Weighted cluster bounds for the spinless t–V model on a chain with four-rings, pentagons and four sites per cell at n = 1/2

Spinless fermions move on an infinite one-dimensional lattice with sites A, B, C and D in each cell. Each cell's bonds, with the far end's cell offset in brackets, are of four types:
  α: A–D
  β: B–D, C–D
  γ: B–D(1), D–C(1)
  δ: C–B(1)
Coordination numbers are 1 for A, 3 for B and C, and 5 for D.

  H = Σ_bonds [−t T_ij + V q_i q_j],

with T_ij = c†_i c_j + h.c. and q_i = n_i − ½. Here t = 1 and V = −0.5. There are n = 1/2 fermions per site, or 2 per cell, and e is the ground-state energy per site. How well do clusters of 2 to 14 sites bound e from below?

Bounds are rounded outwards (lower ones down, upper ones up). Unless stated otherwise, gaps and percentages come from the printed numbers.

Single bonds. First write H as a sum of two-site operators h.
  α, 1 per cell (1 = A, 2 = D): h = −T_12 − 0.5 q_1 q_2. With N = 0 to 2 fermions the lowest levels are −0.125, −0.875 and −0.125.
  β, 2 per cell (1 = B, 2 = D): the same h as α.
  γ, 2 per cell (1 = B, 2 = D): the same h as α.
  δ, 1 per cell (1 = C, 2 = B): the same h as α.
The minima add, so e ≥ [−0.875 + 2 × (−0.875) + 2 × (−0.875) − 0.875]/4 = −1.3125.

Upper bounds come from trial states. Uncorrelated sites, filled at random, have energy 0. A Hartree–Fock state with about equal densities on equivalent sites gives e ≤ −0.6576. Matrix-product states of bond dimension 16, 40 and 100 give e ≤ −0.6545, −0.6603 and −0.6609. A gap is the distance from a lower bound to −0.6609, relative to the energy 0.6609 gained over the uncorrelated sites.

Anderson's clusters. Averaging a ground state over the lattice's symmetries keeps its energy and gives equivalent terms equal means. The equivalent sites are B ~ C. So if a cluster operator h has the same total coefficient, for each type of term, as one cell of H − μ Σ q_i, then 4e = ⟨h⟩, which is at least the lowest level λ of h over all sectors of particle number. Each bound has its own best μ, and a cluster's means refer to a mixture of the lowest states of h with the right density. Several clusters (I, II, …) may share h, and then their λ add. In equal sharing, each of them counts once for every symmetric copy that it has per cell. The table gives the lower bound on e when each total is shared equally, and when the shares are optimized. Sites are named by position, so B1 is site B of cell 1.
row | sites | shape | bonds | largest sector | equal weights | optimized | gap | seconds
(a) | A0 B0 D0; C0 B1 D2 | path; path | 1α 1β; 1γ 1δ | 3 | −1.0095 | −1.0095 | 53% | <0.1
(b) | A0 B0 D0 C1; A0 C0 D0 B1 | star; path | 1α 1β 1γ; 1α 1β 1δ | 6 | −0.9326 | −0.8773 | 33% | <0.1
(c) | C0 B1 D1 D2; A0 C0 D0 B1 | star; path | 1β 1γ 1δ; 1α 1β 1δ | 6 | −0.9326 | −0.8773 | 33% | <0.1
(d) | A0 C0 D0 B1 C1 | tree | 1α 1β 1γ 1δ | 10 | −0.8748 | −0.8748 | 32% | <0.1
(e) | C0 A1 B1 D1 D2 | tree | 1α 1β 1γ 1δ | 10 | −0.8748 | −0.8748 | 32% | <0.1
(f) | A0 B0 C0 D0 B1 D1 | 5-ring, one dangling site | 1α 3β 1γ 1δ | 20 | −0.9529 | −0.9511 | 44% | 0.1
(g) | A0 D0 A1 C1 D1 B2 | tree | 2α 1β 1γ 1δ | 20 | −0.8571 | −0.8571 | 30% | <0.1
(h) | A0 B0 C0 D0 B1 C1 D1 | 4-ring, two 5-rings, one dangling site | 1α 4β 2γ 1δ | 35 | −0.8204 | −0.7977 | 21% | 0.2
(i) | C0 A1 B1 D1 C2 D2 B3 | 4-ring, three dangling sites | 1α 2β 2γ 2δ | 35 | −0.7828 | −0.7701 | 17% | <0.1
(j) | A0 B0 C0 D0 A1 B1 C1 D1 | 4-ring, two 5-rings, two dangling sites | 2α 4β 2γ 1δ | 70 | −0.7808 | −0.7782 | 18% | <0.1
(k) | B0 C0 A1 B1 C1 D1 C2 D2 | 4-ring, four dangling sites | 1α 3β 3γ 1δ | 70 | −0.7711 | −0.7108 | 7.6% | 0.2
(l) | B0 C0 D0 A1 B1 C1 D1 B2 D2 | 4-ring, three 5-rings, one dangling site | 1α 5β 3γ 2δ | 126 | −0.7987 | −0.7537 | 14% | 0.4
(m) | B0 C0 A1 B1 C1 D1 C2 D2 B3 | 4-ring, five dangling sites | 1α 3β 3γ 2δ | 126 | −0.7294 | −0.7039 | 6.5% | 0.3
(n) | B0 C0 D0 A1 B1 C1 D1 B2 C2 D2 | two 4-rings, four 5-rings, one dangling site | 1α 6β 4γ 2δ | 252 | −0.7651 | −0.7045 | 6.6% | 0.4
(o) | B0 C0 D0 A1 B1 C1 D1 B2 C2 D2 B3 D3 | two 4-rings, five 5-rings, one dangling site | 1α 7β 5γ 3δ | 924 | −0.7659 | −0.6928 | 4.8% | 3
(p) | B0 C0 D0 A1 B1 C1 D1 A2 B2 C2 D2 C3 | two 4-rings, four 5-rings, three dangling sites | 2α 6β 5γ 2δ | 924 | −0.7207 | −0.6892 | 4.3% | 3
(q) | B0 C0 D0 A1 B1 C1 D1 A2 B2 C2 D2 B3 C3 D3 | three 4-rings, six 5-rings, two dangling sites | 2α 8β 6γ 3δ | 3432 | −0.7289 | −0.6829 | 3.3% | 5
With equal weights (f), (l), (n), (o) and (q) each lose to some smaller cluster. Optimized, (k) with 8 sites beats every equal-weight row. At equal size, optimized (g) beats (f), (i) beats (h), (k) beats (j), (m) beats (l) and (p) beats (o) despite having fewer bonds.

Number the sites as listed, from 1. Row (b) has bonds α 13, β 23, γ 34 in I and α 13, β 23, δ 24 in II. Its optimized weights, at μ = 0, round to
  h on I = −T_13 − 1.32 T_23 − 2 T_34 − 0.5 q_1 q_3 − 0.43 q_2 q_3 − q_3 q_4.
  h on II = −0.68 T_23 − T_24 − 0.57 q_2 q_3 − 0.5 q_2 q_4.
With 0, 1, 2, … fermions the lowest levels are about −0.48, −2.422, −2.406, −2.422, −0.48 on I; −0.27, −1.087, −1.087, −1.087, −0.27 on II. The proved minima give e ≥ [−2.4223 − 1.0867]/4 ≥ −0.8773.

Row (i) has bonds α 24, β 34 56, γ 36 45, δ 13 57. In its certificate, at μ = 0, h is the sum over rows of the coefficient times the average of the operators.
operators | equal share | mean at equal shares (uncertified) | optimized coefficient, rounded
T_ij on β bonds, total −2:
  T_34 | 1/2 | 0.37 | −1.31
  T_56 | 1/2 | 0.56 | −0.69
T_ij on γ bonds, total −2:
  T_36 | 1/2 | 0.56 | −0.69
  T_45 | 1/2 | 0.37 | −1.31
T_ij on δ bonds, total −1:
  T_13 | 1/2 | 0.63 | −0.5
  T_57 | 1/2 | 0.63 | −0.5
q_i q_j on β bonds, total −1:
  q_3 q_4 | 1/2 | −0.02 | −0.71
  q_5 q_6 | 1/2 | −0.07 | −0.29
q_i q_j on γ bonds, total −1:
  q_3 q_6 | 1/2 | −0.07 | −0.29
  q_4 q_5 | 1/2 | −0.02 | −0.71
q_i q_j on δ bonds, total −0.5:
  q_1 q_3 | 1/2 | −0.09 | −0.25
  q_5 q_7 | 1/2 | −0.09 | −0.25
The terms that leave no choice add −T_24 − 0.5 q_2 q_4.
The levels are about −0.75, −2.40, −2.71, −3.080, −3.080, −2.71, −2.40, −0.75. The proved minimum gives e ≥ −3.0802/4 ≥ −0.7701. Equal weights let ⟨T_36⟩ exceed ⟨T_45⟩ by 0.19, and the optimum brings both to about 0.47.

Reweighting (i) gains 0.0127, or 10% of its gap at equal weights. By the unrounded bounds of separate runs, reweighting only T_ij gives 96% of that gain, only q_i q_j gives 40% and only q_i gives under 1%. Reweighting all but T_ij gives 40%, all but q_i q_j gives 96% and all but q_i gives over 99%.

The gap 0.1092 of (i) splits among the terms of H by the difference of their uncertified means:
term | coefficient per site | mean in the bound | in the best trial state | part of the gap
T_ij on α bonds | −0.25 | 0.737 | 0.660 | 0.019
T_ij on β bonds | −0.5 | 0.472 | 0.354 | 0.059
T_ij on γ bonds | −0.5 | 0.472 | 0.351 | 0.061
T_ij on δ bonds | −0.25 | 0.654 | 0.734 | −0.020
q_i q_j on α bonds | −0.125 | −0.131 | −0.103 | −0.004
q_i q_j on β bonds | −0.25 | −0.042 | −0.021 | −0.005
q_i q_j on γ bonds | −0.25 | −0.042 | −0.021 | −0.005
q_i q_j on δ bonds | −0.125 | −0.099 | −0.130 | 0.004

Result: −0.6829 ≤ e ≤ −0.6609, a gap of 3.3%. The lower bound comes from row (q), by a separate certificate that is not shown.